A particle in a convex heptagon

The vertices are A(0, 0), B(4, 0), C(6, 1), D(8, 5), E(4, 6), F(2, 5) and G(0, 1). Bound the lowest eigenvalue λ of the continuum −∇² with hard walls.

Bounds are rounded outwards (lower ones down, upper ones up), and mean energies are rounded up. Gaps and errors come from the printed bounds.

Each side has a linear function d that vanishes on it, and a point's distance from it is d/|∇d|.

side | function | length | value at (4, 3) | length/distance
AB | d₁ = y | 4 | 3 | 4/3
BC | d₂ = 2y + 4 − x | √5 | 6 | 5/6
CD | d₃ = y + 11 − 2x | 2√5 | 6 | 5/3
DE | d₄ = 28 − x − 4y | √17 | 12 | 17/12
EF | d₅ = x + 8 − 2y | √5 | 6 | 5/6
FG | d₆ = 2x + 1 − y | 2√5 | 6 | 5/3
GA | d₇ = x | 1 | 4 | 1/4

The area is S = 32, the perimeter P = 22.540, and the last column adds up to Q = 8.0000. As d₂ + d₅ = 12, the inradius is R ≤ 12/(√5 + √5) ≤ 2.684. With j = 2.4048255… the first zero of J₀, the classical inequalities for convex regions give:

name | inequality | bound
Hersch | λ ≥ (π/2R)² | 0.3425
Makai | λ ≥ (πP/4S)² | 0.3060
Faber–Krahn | λ ≥ πj²/S | 0.5677
Pólya–Szegő | λ ≤ j²Q/2S | 0.7229
Pólya | λ ≤ (πP/2S)² | 1.225

Next, |∇ψ|² = (1/10)(∂xψ + 3∂yψ)² + (1/10)(3∂xψ − ∂yψ)². The longest chords in these directions are 2×(1, 3) (between E and (2, 0)) and (12/7)×(3, −1) (between F and (50/7, 23/7)). On a chord t×v, the squared derivative along v costs at least π²/t², so λ ≥ π²(1/40 + 49/1440) ≥ 0.5825.

Barta's bound is the infimum of −∇²φ/φ for a positive φ. With φ = d₁^0.9 d₂^0.1 d₃^0.8 d₄^0.8 d₅^0.2 d₆^0.8 d₇^0.2 that ratio is

0.09/d₁² + 0.45/d₂² + 0.8/d₃² + 2.72/d₄² + 0.8/d₅² + 0.8/d₆² + 0.16/d₇² − 0.36/(d₁d₂) − 1.44/(d₁d₃) + 5.76/(d₁d₄) + 0.72/(d₁d₅) + 1.44/(d₁d₆) − 0.64/(d₂d₃) + 1.12/(d₂d₄) + 0.2/(d₂d₅) + 0.64/(d₂d₆) + 0.04/(d₂d₇) + 2.56/(d₃d₄) + 1.28/(d₃d₅) + 6.4/(d₃d₆) + 0.64/(d₃d₇) − 2.24/(d₄d₅) − 2.56/(d₄d₆) + 0.32/(d₄d₇) − 1.28/(d₅d₆) − 0.08/(d₅d₇) − 0.64/(d₆d₇).

Exact Bernstein coefficients on 21 triangles show it to be at least 0.469. At (3.9, 2.9), where d = (2.9, 5.9, 6.1, 12.5, 6.1, 5.9, 3.9), it is 0.4704. This bound is below Faber–Krahn's.

Crouzeix–Raviart elements prove λ₂ ≥ 1.34, so Temple's bound is mean − variance/(1.34 − mean). The trial states are d₁d₂d₃d₄d₅d₆d₇ times a polynomial. The mean energy and variance below belong to the polynomial that is best for Temple, and Rayleigh's upper bound has its own.

degree | terms | mean | variance | Temple | Rayleigh | gap/Rayleigh | time
0 | 1 | 0.7520 | 0.3589 | 0.1416 | 0.7520 | 81% | 5 ms
1 | 3 | 0.7130 | 0.33163 | 0.1840 | 0.7049 | 74% | 6 ms
2 | 6 | 0.7053 | 0.2624 | 0.2918 | 0.6592 | 56% | 8 ms
4 | 15 | 0.7011 | 0.2021 | 0.3847 | 0.6453 | 40% | 10 ms
6 | 28 | 0.6902 | 0.15406 | 0.4531 | 0.6422 | 29% | 20 ms
8 | 45 | 0.6888 | 0.129 | 0.4907 | 0.64121 | 23% | 50 ms

Lehmann–Goerisch with 1006 quintic finite-element functions gives 0.6402779 ≤ λ ≤ 0.6402784. Measured from the latter, Temple's error at degree 8 is about 160 times Rayleigh's. At G, with 153.4°, ψ grows as r^1.17, but these polynomials as r².